The hyperfine ground state of an organic radical with 21 nuclei

A spin 1/2, S₁, has H = Σ A S₁·I (model values, MHz) with 1 × ³¹P (I = 1/2, A = 20), 9 × ¹H (I = 1/2, A = 15), 2 × ¹H (I = 1/2, A = −2) and 9 × ¹H (I = 1/2, A = −12). Bound the lowest energy E₀.

Bounds are rounded outwards (lower ones down, upper ones up), term by term in the sums for δ. Errors come from the printed bounds.

E₀ is at least the sum of the minima of H's parts, and for spins a ≤ b a dot product lies between −a(b+1) and ab. Nucleus by nucleus, E₀ ≥ −20×(1/2)×(1/2 + 1) − 9×15×(1/2)×(1/2 + 1) − 2×2×(1/2)×(1/2) − 9×12×(1/2)×(1/2) = −144.25.

Call the groups' total spins S₂ to S₅. A star of bonds has no sign problem, so by Perron–Frobenius the ground state has each at its largest size, K = 1/2 for S₂, 9×1/2 = 9/2 for S₃, 2×1/2 = 1 for S₄ and 9×1/2 = 9/2 for S₅. Lieb–Mattis gives its total spin, S = |1/2 + 9/2 − 1 − 9/2 − 1/2| = 1. The collinear state gives E₀ ≤ −(1/2)×(20×1/2 + 15×9/2 + 2×1 + 12×9/2) = −66.75, and group by group E₀ ≥ −20×(1/2)×(1/2 + 1) − 15×(1/2)×(9/2 + 1) − 2×(1/2)×1 − 12×(1/2)×(9/2) = −84.25.

Slice the couplings into nested layers, each with one coupling to a sum of spins S(…):
  5 S₁·S₂ ≥ −5×(1/2)×(1/2 + 1) = −3.75
  15 S₁·S(2,3) ≥ −15×(1/2)×(5 + 1) = −45
  −2 S₁·S₄ ≥ −2×(1/2)×1 = −1
  −12 S₁·S₅ ≥ −12×(1/2)×(9/2) = −27
So E₀ ≥ −76.75.

The negative couplings give at least −28, and the positive ones can be treated better. For spin 1/2 and A > 0 the ground state has every group up and the central spin down, mixed with single flip-flops. Its energy is −ΣAK/2 − δ, where the secular equation reads δ = Σ A²K/(2ΣAK + 2δ − A). Here 2ΣAK = 155 and A²K = 20²×1/2 = 200, 15²×9/2 = 1012.5. The right side falls with δ, so upper and lower bounds alternate, starting from half the largest A:
  δ ≤ 10 gives δ ≥ 200/155 + 1012.5/160 ≥ 1.29 + 6.328 = 7.618
  δ ≥ 7.618 gives δ ≤ 200/150.236 + 1012.5/155.236 ≤ 1.332 + 6.523 = 7.855
  δ ≤ 7.855 gives δ ≥ 200/150.71 + 1012.5/155.71 ≥ 1.327 + 6.5024 = 7.8294
  δ ≥ 7.8294 gives δ ≤ 200/150.6588 + 1012.5/155.6588 ≤ 1.3276 + 6.5047 = 7.8323
So E₀ ≥ −28 − (155/4 + 7.8323) = −74.5823.

From above, couple spins of sizes a and b to c (a ⊗ b → c), step by step. In a coupled state Sᵢ acts as gᵢS(X) (projection theorem), with g = 1 at first. Joining X to Y adds the energy G times the product S(X)·S(Y), where G = Σ A gᵢgⱼ over the bonds between them:
  Align S(2,3) to 5: g = 1/10 for spin 1/2 and 9/10 for spin 9/2.
  Align S(4,5) to 11/2: g = 2/11 for spin 1 and 9/11 for spin 9/2.
  S₁ with S(2,3), 1/2 ⊗ 5 → 9/2: product (24.75 − 0.75 − 30)/2 = −3, G = 20×(1/10) + 15×(9/10) = 15.5, energy −46.5; g scales by (0.75 − 3)/24.75 = −1/11 and 12/11.
  S(1,2,3) with S(4,5), 9/2 ⊗ 11/2 → 1: product (2 − 24.75 − 35.75)/2 = −29.25, G = −2×(−1/11)×(2/11) − 12×(−1/11)×(9/11) = 112/121, energy −3276/121.
So E₀ ≤ −46.5 − 3276/121 < −73.574, with S = 1.

Diagonalizing 106 states certifies −74.141 ≤ E₀ ≤ −74.140 MHz. Measured from the upper end, and relative to the 7.39 that it gains below the collinear state, the errors are 949% for nuclei, 137% for groups, 35% for layers, 6.0% for δ and 7.7% for the coupled state. At total Sᶻ = 1, ⟨Sᶻ⟩ ≈ 0.212 for S₁, −0.221 for S₂, −2.009 for S₃, 0.802 for S₄ and 2.217 for S₅, which add up to it apart from rounding.